Quantum bond vibrations in a C₂₅H₁₅⁺ skeleton with six six-membered rings

In a Su–Schrieffer–Heeger model without Coulomb terms, 24 π electrons in all, each of spin ½, move on 25 carbon atoms, bonded along 1–2–3–4–5–6–7–8–9–10–11–12–13–14–15–16–17–18–1, 3–16, 5–14, 7–12, 11–21–20–19–13, 19–25–24–23–22–20. The one-electron matrix h has −t on each of the 30 bonds, and each t is the coordinate of its own untruncated oscillator, with the potential (t − 1)²/κ and the quantum ω. In units of an unstrained bond's hopping, κ = 0.8 and ω = 0.1. Enclose the ground energy E, counted from the free oscillators' zero-point energy.

Bounds are rounded outwards (lower ones down, upper ones up), and both terms of a bond's energy are rounded so as to lower it. The tables' gaps come from the printed numbers.

At t = 1, det(x + h) = x(x − 1)²(x + 1)²(x² − 2)(x¹⁸ − 26x¹⁶ + 281x¹⁴ − 1644x¹² + 5681x¹⁰ − 11867x⁸ + 14706x⁶ − 10114x⁴ + 3308x² − 345). The occupied Hückel levels are −2.591, −2.297, −2.072, −1.850, −1.548, −1.414, −1.312, −1.158, −1.000, −1.000, −0.808, −0.428, which before rounding give −34.957. A Lewis structure that doubles 1–18, 3–4, 5–6, 7–8, 9–10, 11–21, 12–13, 14–15, 16–17, 19–25, 20–22, 23–24, at t = 1.8, gives E ≤ −12·2.8 = −33.6.

At any geometry the electrons' energy is at least −tr|X| − μ, with X = h − μ, and tr|X| ≤ tr(A + XA⁻¹X)/2 for every matrix A > 0. That is quadratic in the t's, so H lies above a set of softened harmonic oscillators. For μ = 0 and a diagonal A, each atom adds −A/2. A bond gains −ct², with c the mean of 1/A on its two atoms, and its ground energy is −c/(1 − κc) + (ω/2)(√(1 − κc) − 1).
A = 2.4, as in McClelland's bound, gives E ≥ −25·1.2 − 30(0.625 + 0.0092) = −49.026. Better, take A = 2.2 on the 15 atoms with two bonds and 2.6 on the ten atoms with three bonds:
eight bonds of type 2–2: c = 5/11, 1 − κc = 7/11, energy −0.7143 − 0.0102
14 bonds of type 2–3: c = 60/143, 1 − κc = 95/143, energy −0.6316 − 0.0093
eight bonds of type 3–3: c = 5/13, 1 − κc = 9/13, energy −0.5556 − 0.0084
So E ≥ −(15·2.2 + 10·2.6)/2 − 8·0.7245 − 14·0.6409 − 8·0.564 = −48.7806.

From above, relaxing the bonds to t = 1 + κp, with p the bond order, moves the levels to −3.72, −3.36, −3.04, −2.71, −2.31, −2.10, −1.98, −1.74, −1.44, −1.41, −1.26, −0.72, at an elastic cost of 8.333. From the unrounded levels, that determinant gives E ≤ −43.264, and mixing in states with one phonon and one electron–hole pair gives E ≤ −43.373 (50 ms). The unrounded levels' HOMO–LUMO gap goes from 0.428 to 0.718. The tables give upper minus lower bound relative to the upper bound's gain over Hückel, here 8.416. The choice A = |X|, with μ at the Fermi level, makes the inequality exact at one geometry. At the relaxed one its diagonal is 2.03, 1.96, 2.32, 1.83, 2.33, 1.79, 2.33, 1.87, 2.06, 1.87, 2.33, 2.24, 2.20, 2.27, 1.88, 2.30, 1.97, 2.01, 2.26, 2.33, 1.81, 1.95, 2.03, 2.01, 1.98. The first two rows are worked above, and each later bound is a separate certificate with a full matrix A.
A | E ≥ | gap
a number | −49.026 | 67%
by number of bonds | −48.7806 | 64%
|X| with every t ≈ 1.47 | −44.052 | 8.1%
|X| at the relaxed geometry | −43.787 | 4.9%
optimized (40 ms) | −43.756 | 4.6%

At the relaxed geometry the comparison potential touches the true one and is convex, so for classical nuclei that geometry is the global minimum (to 10⁻⁶ in energy). The optimized A leaves frequencies of 0.47 to 0.83 times ω. Against the determinant it loses 0.492, 4.5% of that in the potential's minimum and 95.5% in zero-point energy, while the phonon admixture gains 0.109. Uncertified:
bonds | Hückel p | relaxed t | mean t in the lower bound
1–2 | 0.73 | 1.62 | 1.60
1–18 | 0.59 | 1.43 | 1.44
2–3 | 0.54 | 1.40 | 1.41
3–4 | 0.60 | 1.49 | 1.48
3–16 | 0.49 | 1.40 | 1.39
4–5, 6–7, 11–21 | 0.59 | 1.48 | 1.47
5–6 | 0.57 | 1.45 | 1.45
5–14 | 0.47 | 1.37 | 1.37
7–8 | 0.55 | 1.44 | 1.43
7–12 | 0.49 | 1.37 | 1.38
8–9 | 0.66 | 1.53 | 1.53
9–10 | 0.67 | 1.54 | 1.54
10–11 | 0.54 | 1.43 | 1.42
11–12 | 0.49 | 1.39 | 1.39
12–13 | 0.59 | 1.49 | 1.48
13–14 | 0.47 | 1.35 | 1.36
13–19 | 0.50 | 1.40 | 1.39
14–15 | 0.65 | 1.54 | 1.52
15–16, 20–21 | 0.58 | 1.47 | 1.46
16–17 | 0.55 | 1.42 | 1.42
17–18 | 0.72 | 1.61 | 1.59
19–20 | 0.51 | 1.42 | 1.41
19–25 | 0.58 | 1.45 | 1.45
20–22 | 0.54 | 1.41 | 1.41
22–23 | 0.72 | 1.60 | 1.59
23–24 | 0.61 | 1.45 | 1.46
24–25 | 0.71 | 1.59 | 1.58

one change | range of relaxed t | E ≥, relaxed A | E ≥, optimized A | E ≤ | gap
ω = 0.03 | as above | −43.422 | −43.418 | −43.298 | 1.4%
ω = 0.3 | as above | −44.830 | −44.643 | −43.556 | 13%
ω = 0.5 | as above | −45.873 | −45.464 | −43.708 | 20%
ω = 1 | as above | −48.481 | −47.353 | −44.007 | 37%
κ = 0.1 | 1.05 to 1.07 | −36.070 | −36.070 | −36.012 | 5.5%
κ = 0.2 | 1.09 to 1.15 | −37.179 | −37.176 | −37.065 | 5.3%
κ = 0.3 | 1.14 to 1.22 | −38.284 | −38.279 | −38.118 | 5.1%
κ = 1.2 | 1.51 to 1.96 | unstable | −48.122 | −47.579 | 4.3%
κ = 1.5 | 1.62 to 2.22 | unstable | −51.405 | −50.738 | 4.2%